Random isotopes in a harmonic ruby lattice: the zero-point energy

Atoms of mass 1 on the infinite ruby lattice (the 3.4.6.4 tiling) have one displacement x each. A site has 2 hexagon bonds and 2 triangle bonds. A bond costs ½K(x_i − x_j)², with K = 2 (hexagon) and 1 (triangle), and each site has a tether 2x². Independently, with probability 1/2, each atom has its mass multiplied by 1/9.
Bound the quantum ground-state energy per atom, e, with ħ = 1.

Bounds and ranges, including those in percent, are rounded outwards (lower ends down, upper ends up). Gaps and other percentages come from the printed bounds.

Let ξ = 1 or 9 be the factor on an atom's inverse mass, so that ξ_k = ⟨ξᵏ⟩ = 5, 41, 365, 3281, 29525. With D the force-constant matrix in mass-weighted coordinates, e = ½ tr √D per atom. This is 1.55981 to 1.55982 if every ξ = 1, and 4.67945 to 4.67946 if every ξ = 9. It is jointly concave in the ξ's and, as a trace norm, jointly convex in their square roots. By Jensen's inequality, the uniform crystal with ξ = 5 gives e ≤ 3.488, and that with ξ = 4 = ⟨√ξ⟩² gives e ≥ 3.119. The latter is also the energy of two pure domains, up to rounding.

At most μ₀ = 1 mode per atom can have ω > 0. The moments μ_k = tr Dᵏ per atom are sums over closed walks on the atoms. Staying has the weight 10/m, and stepping along a bond −K/m. Using one atom j times brings a factor ξ_j:
μ₁ = 10ξ₁ = 50
μ₂ = 100ξ₂ + 10ξ₁² = 4350
μ₃ = 1000ξ₃ + 300ξ₁ξ₂ − 2ξ₁³ = 426250
μ₄ = 10000ξ₄ + 4000ξ₁ξ₃ + 2034ξ₂² + 52ξ₁²ξ₂ + 16ξ₁⁴ = 43592454
μ₅ = 100000ξ₅ + 50000ξ₁ξ₄ + 51700ξ₂ξ₃ + 2300ξ₁²ξ₃ + 2290ξ₁ξ₂² + 720ξ₁³ξ₂ − 40ξ₁⁵ = 4590240450

Now 2e sums ω over the modes, and μ_k sums ω²ᵏ. By Hölder's inequality, e ≤ ½√(μ₀μ₁) ≤ 3.5356 and e ≥ ½√(μ₁³/μ₂) ≥ 2.6802. Polynomials that are nonnegative for ω ≥ 0 and have no odd power beyond ω, summed over the modes, do better:
(ω − 4)²(ω − 10)²(ω² + 28ω + 236) = ω⁶ − 272ω⁴ + 35376ω² − 219520ω + 377600 ≥ 0, so 439040e ≤ 377600μ₀ + 35376μ₁ − 272μ₂ + μ₃, or e ≤ 3.1648.
ω(ω − 6)²(ω − 10)²(79ω³ + 2528ω² + 28804ω + 122880) = 79ω⁸ − 22388ω⁶ + 2328784ω⁴ − 132235200ω² + 442368000ω ≥ 0, so 884736000e ≥ 132235200μ₁ − 2328784μ₂ + 22388μ₃ − 79μ₄, or e ≥ 2.9168.

Such polynomials with n double roots need the moments up to μ_2n, and the best roots are Gauss nodes. The moments are exact, from an expansion in the fluctuations of ξ with the listed number of terms.
n | μ_2n/μ_(2n−1) | terms | e ≥ | e ≤ | gap/upper bound | seconds from n − 1 to n
2 | 102 | 334 | 2.921 | 3.162 | 7.6% | 0.005
3 | 108 | 1843 | 3.084 | 3.130 | 1.5% | 0.009
4 | 112 | 9381 | 3.1155 | 3.1269 | 0.36% | 0.02
5 | 115 | 44929 | 3.1194 | 3.1259 | 0.21% | 0.07
6 | 117 | 210845 | 3.12272 | 3.12529 | 0.082% | 0.5
7 | 118 | 973108 | 3.12462 | 3.12521 | 0.019% | 3
In all, 3.12462 ≤ e ≤ 3.12521.

The random mixture lies 0.15% to 0.18% above two pure domains, so zero-point motion strictly favours demixing. At other probabilities, with n = 6:
probability | μ₁ | μ₂ | e ≥ | e ≤ | excess over domains
0.1 | 18 | 932.4 | 1.87236 | 1.87390 | 0.03% to 0.12%
0.25 | 30 | 2190 | 2.34252 | 2.34396 | 0.11% to 0.19%
0.75 | 70 | 6590 | 3.90255 | 3.90387 | 0.07% to 0.12%
0.9 | 82 | 7972.4 | 4.36920 | 4.36955 | 0.039% to 0.048%